Forces and potentials from energy bounds for ¹A₁, ³A₁ and ³B₂ in BeH₂⁴⁺ (equilateral triangle, R = 2 bohr)

Two electrons move in the continuum around fixed nuclei: Be, H(1) and H(2) form an equilateral triangle of side R, where R = 2. In atomic units Ĥ = h₁ + h₂ + 1/r₁₂, with h = −∇²/2 − 4/r_Be − 1/r_H(1) − 1/r_H(2). Energies omit the nuclear repulsion, 1/2 + 2·4/2 = 4.5. The point group is C2v, with Be at (0, 0, 0.58), H(1) at (0, 1.00, −1.15) and H(2) at (0, −1.00, −1.15). In each of the sectors ¹A₁ (totally symmetric), ³A₁ and ³B₂ (transforming like y), the levels are E₀ ≤ E₁ ≤ …, with each multiplet counted once. What does an enclosure of E₀ prove about the exact state?

Bounds are rounded outwards (lower ones and ρ down, upper ones up), and the factor 2λ + 2c − s is rounded up. Relative widths come from the printed numbers.

Certified lower bounds on the levels of h include −9.011 (1a₁), −3.470 (2a₁), −3.057 (1b₂), −2.747 (3a₁), −2.215 (2b₂), −2.201 (4a₁) and −1.536 (3b₂). Their sums bound the levels of Ĥ, as the repulsion is positive. Bazley's projection, 1/r₁₂ ≥ (Q r₁₂ Q)⁻¹ with Q spanned by the pairs of 45 orbitals, restores part of it:

sector | some low configurations without repulsion | Bazley's E₀ ≥ | Bazley's E₁ ≥
¹A₁ | (1a₁)² −18.022, 1a₁ 2a₁ −12.481, 1a₁ 3a₁ −11.758 | −15.830 | −11.712
³A₁ | 1a₁ 2a₁ −12.481, 1a₁ 3a₁ −11.758, 1a₁ 4a₁ −11.212 | −11.771 | −10.974
³B₂ | 1a₁ 1b₂ −12.068, 1a₁ 2b₂ −11.226, 1a₁ 3b₂ −10.547 | −11.294 | −10.631

A normalized ψ of K correlated Gaussians has λ = ⟨Ĥ⟩ and r = (Ĥ − λ)ψ. Even with half its kinetic energy, h is certified to stay above −18.5. So with T the electrons' kinetic energy and any s > 0, Ĥ + c ≥ (T + s)/2 for c = 37 + s/2. Given ρ ≤ E₁ and μ ≥ ⟨r|(Ĥ + c)⁻¹|r⟩, the weighted Temple inequality bounds λ − E₀ by ε = μ(ρ + c)/(ρ − λ). Where Bazley's bound on E₀ is closer, ε is the distance to that. The part χ of ψ orthogonal to the exact state lies above ρ and has ⟨χ|Ĥ − E₀|χ⟩ ≤ ε, so ‖χ‖² ≤ b = ε/(ρ − λ) and ⟨χ|T|χ⟩ ≤ τ = 2ε + (2λ + 2c − s)b. By hydrogen's inequality ⟨χ|1/r|χ⟩ ≤ ‖χ‖‖∇χ‖, its 1/r₁₂ is at most √(bτ), and its Σ1/r over both electrons twice that. For an operator A ≥ 0, √⟨A⟩ obeys the triangle inequality, so the exact mean lies between the two values (√⟨ψ|A|ψ⟩ ± √⟨χ|A|χ⟩)², once the larger is divided by 1 − b. Each step is rounded outwards, with μ covering the rounding of λ, and each ± has one more unit in its last digit for the rounding of the root before it.

¹A₁ has ρ = −11.712, s = 10 and c = 42. Some smaller bases give:

K | λ | μ | ε | b | τ | √(T in ψ) ± √τ | exact T
16 | −15.6599 | 0.00211 | 0.0162 | 0.00411 | 0.208 | 3.693 ± 0.458 | [10.4, 17.4]
32 | −15.66081 | 0.000180 | 0.00139 | 0.000353 | 0.0179 | 3.693 ± 0.135 | [12.6, 14.7]
64 | −15.6608762 | 8.53×10⁻⁶ | 0.0000655 | 1.66×10⁻⁵ | 0.000840 | 3.6931 ± 0.0291 | [13.42, 13.86]

At K = 128 (26 s), λ = −15.66087903 and μ = 1.11×10⁻⁶. Rounding up, ε = 0.00000852, b = 0.00000852/3.94887903 = 2.16×10⁻⁶, τ = 2·0.00000852 + 42.68·2.16×10⁻⁶ = 0.000110 and √(bτ) = 1.55×10⁻⁵.

A | mean in ψ | its root ± √(bound in χ) | exact mean | relative width
T | 13.63864 | 3.6931 ± 0.0106 | [13.56, 13.72] | 1.2%
1/r₁₂ | 2.188326 | 1.47930 ± 0.00395 | [2.176, 2.201] | 1.1%
Σ1/r_Be | 7.369243 | 2.71463 ± 0.00558 | [7.338, 7.400] | 0.84%
Σ1/r_H(1) | 1.005438 | 1.00272 ± 0.00558 | [0.994, 1.017] | 2.3%

³A₁ has ρ = −10.974, s = 10 and c = 42. Some smaller bases give:

K | λ | μ | ε | b | τ | √(T in ψ) ± √τ | exact T
32 | −11.7558 | 0.00161 | 0.0152 | 0.0195 | 1.02 | 3.04 ± 1.02 | [4, 17]
64 | −11.75653 | 0.000171 | 0.00678 | 0.00867 | 0.452 | 3.045 ± 0.674 | [5.6, 14.0]
128 | −11.756595 | 1.88×10⁻⁵ | 0.000746 | 0.000954 | 0.0497 | 3.045 ± 0.224 | [7.9, 10.7]

At K = 256 (86 s), λ = −11.756602 and μ = 4.81×10⁻⁶. Rounding up, ε = 0.000191, b = 0.000191/0.782602 = 0.000245, τ = 2·0.000191 + 50.49·0.000245 = 0.0128 and √(bτ) = 0.00178.

A | mean in ψ | its root ± √(bound in χ) | exact mean | relative width
T | 9.2727 | 3.045 ± 0.115 | [8.5, 10.0] | 16%
1/r₁₂ | 0.66309 | 0.8143 ± 0.0423 | [0.59, 0.74] | 23%
Σ1/r_Be | 4.73691 | 2.1764 ± 0.0598 | [4.47, 5.01] | 11%
Σ1/r_H(1) | 1.37238 | 1.1715 ± 0.0598 | [1.23, 1.52] | 21%

³B₂ has ρ = −10.631, s = 10 and c = 42. Some smaller bases give:

K | λ | μ | ε | b | τ | √(T in ψ) ± √τ | exact T
32 | −11.2780 | 0.00143 | 0.0160 | 0.0248 | 1.31 | 3.05 ± 1.16 | [3, 19]
64 | −11.27868 | 0.000129 | 0.00625 | 0.00965 | 0.509 | 3.050 ± 0.715 | [5.4, 14.4]
128 | −11.27873 | 2.30×10⁻⁵ | 0.00112 | 0.00173 | 0.0913 | 3.050 ± 0.304 | [7.5, 11.3]

At K = 256 (86 s), λ = −11.278740 and μ = 5.19×10⁻⁶. Rounding up, ε = 0.000252, b = 0.000252/0.647740 = 0.000390, τ = 2·0.000252 + 51.45·0.000390 = 0.0206 and √(bτ) = 0.00284.

A | mean in ψ | its root ± √(bound in χ) | exact mean | relative width
T | 9.3019 | 3.050 ± 0.145 | [8.4, 10.3] | 20%
1/r₁₂ | 0.69576 | 0.8341 ± 0.0534 | [0.60, 0.79] | 27%
Σ1/r_Be | 4.71711 | 2.1719 ± 0.0755 | [4.39, 5.06] | 14%
Σ1/r_H(1) | 1.20397 | 1.0973 ± 0.0755 | [1.04, 1.38] | 28%

The total energy E is E₀ ∈ [λ − ε, λ] plus the centres' own 4.5. The virial theorem gives the force on a uniform stretch, −R dE/dR = E + ⟨T⟩:

state | E | E + ⟨T⟩ | dE/dR | the frame tends to
¹A₁ | [−11.1609, −11.1608] | [2.3991, 2.5592] | [−1.280, −1.199] | expand
³A₁ | [−7.2568, −7.2566] | [1.2432, 2.7434] | [−1.38, −0.62] | expand
³B₂ | [−6.7790, −6.7787] | [1.6210, 3.5213] | [−1.77, −0.81] | expand

The exact means are ordered (with overlapping ones in braces) as follows.
T: {³B₂, ³A₁} < ¹A₁
1/r₁₂: {³A₁, ³B₂} < ¹A₁
Σ1/r_Be: {³B₂, ³A₁} < ¹A₁
Σ1/r_H(1): ¹A₁ < {³B₂, ³A₁}